54 particles with the Gaussian core exp(−4r²) in a periodic 2D cell

54 identical classical particles lie in a periodic cell of area 54, which is a square. They and their images interact by v(r) = exp(−4r²). Enclose e₀, the least value of the energy per particle e.

Bounds, including those on the frustration, are rounded outwards (lower ones down, upper ones up). Gaps come from the printed bounds.

The edges are 7.348, 7.348, and the wave exp(2πik·x) with indices (n₁ n₂) has k² = q/54, where q = n₁² + n₂². Take Ewald's split v = s + w with s = v and w = 0, as this Gaussian is narrow, and let a hat denote the Fourier transform. Then e = b + ½ Σ s(r) + ½ Σ m ŵ(k). The first sum is over a particle's partners and images, averaged over particles, and the second over k ≠ 0, with m = |Σ exp(2πik·x)|²/2916. The constant is b = [ŵ(0) − w(0)]/2 = 0. Both sums are nonnegative, so e₀ ≥ 0.

A Bravais lattice fits if its reciprocal basis has integer indices with determinant ±54. The best found are:
basis | q | first three r (partners) | ½ Σ s | e, at most
(7 2) (1 8) | 53, 65 | 0.991 (2), 1.097 (2), 1.155 (2) | 0.03267 | 0.03267
(4 −6) (5 6) | 52, 61 | 0.981 (2), 1.063 (2), 1.225 (2) | 0.03465 | 0.03465
(1 7) (8 2) | 50, 68 | 0.962 (2), 1.122 (2), 1.171 (2) | 0.03530 | 0.03530
(4 6) (7 −3) | 52, 58 | 0.981 (2), 1.036 (2), 1.291 (2) | 0.03620 | 0.03620
The best of 304 numerical descents is lower by 0.00128. A particle's nearest partners average 0.037 at 0.92, 0.074 at 0.94, 0.074 at 0.97, 0.15 at 0.99–1.00, 5.22 at 1.01–1.14 and 0.074 at 1.16, and its verified energy gives e₀ ≤ 0.03139.

Following Delsarte and Yudin, move a function g(x) = Σ g_k cos(2πk·x)/54 from the first sum to the second. Both stay nonnegative if g lies below s summed over images and g_k ≥ −ŵ(k), and the bound rises by [g₀ − g(0)]/2. Linear programs find g, and Taylor bounds on boxes prove the inequality. Gaps are relative to the 0.0314 between b and the upper bound. The relaxed (dual) optimum can give an unused wave an impossible m ≤ −0.002, and the first with k² < 5.5 is named.
q up to | waves | lower bound | gap | violated | seconds
18 | 60 | 0.0045 | 86% | m(4 2) = −0.43 | 0.2
36 | 112 | 0.02255 | 28% | m(6 1) = −0.24 | 0.3
58 | 184 | 0.02886 | 8.1% | m(8 4) = −0.063 | 0.6
117 | 372 | 0.02936 | 6.5% | m(11 0) = −0.039 | 1.0
181 | 576 | 0.02975 | 5.2% | m(13 4) = −0.021 | 1.1
272 | 860 | 0.02976 | 5.2% | m(15 7) = −0.054 | 1.5
So 0.02976 ≤ e₀ ≤ 0.03139.

Some waves of the best certificate, with m averaged over those related by symmetry (uncertified; 0 means zero within the solvers' tolerance):
indices | number | q | k | g_k | m, relaxed | m, trial
(1 0) | 4 | 1 | 0.136 | 0.254 | 0 | 3×10⁻⁵
(1 1) | 4 | 2 | 0.192 | 0.238 | 0 | 2×10⁻⁵
(2 0) | 4 | 4 | 0.272 | 0.209 | 0 | 2×10⁻⁵
(6 2) | 8 | 40 | 0.861 | 0.00765 | 0 | 0.0003
(5 4) | 8 | 41 | 0.871 | 0.00661 | 0 | 0.0017
(6 3) | 8 | 45 | 0.913 | 0.00355 | 0 | 0.0029
(7 0) | 4 | 49 | 0.953 | 0.0016 | 0 | 0.00058
(5 5) | 4 | 50 | 0.962 | 0.0014 | 0 | 0.0058
(7 1) | 8 | 50 | 0.962 | 0.0013 | 0 | 0.00046
(6 4) | 8 | 52 | 0.981 | 0.00083 | 0 | 0.0073
(7 2) | 8 | 53 | 0.991 | 0.00056 | 0 | 0.011
(7 3) | 8 | 58 | 1.036 | 0 | 0.16 | 0.17
(6 5) | 8 | 61 | 1.063 | 0 | 0.14 | 0.24
(8 0) | 4 | 64 | 1.089 | 0 | 0.24 | 0.0018
(7 4) | 8 | 65 | 1.097 | 0 | 0.21 | 0.022
(8 1) | 8 | 65 | 1.097 | 0 | 0.13 | 0.19
(8 2) | 8 | 68 | 1.122 | 0.00011 | 0 | 0.041
(6 6) | 4 | 72 | 1.155 | 0.00038 | 0 | 0.0017
(8 3) | 8 | 73 | 1.163 | 0.00042 | 0 | 0.021
(7 5) | 8 | 74 | 1.171 | 0.00047 | 0 | 0.0030
(9 1) | 8 | 82 | 1.232 | 0.0010 | 0 | 0.012
Over all waves, and from unrounded values, the trial's ½ Σ (ŵ + g_k) m is 42% of the gap, with 3% from (9 1), and its pairs' s − g is the rest.

The infinite triangular crystal has e = 0.02960. This cell provably frustrates it, by between 0.00016 and 0.0018 per particle.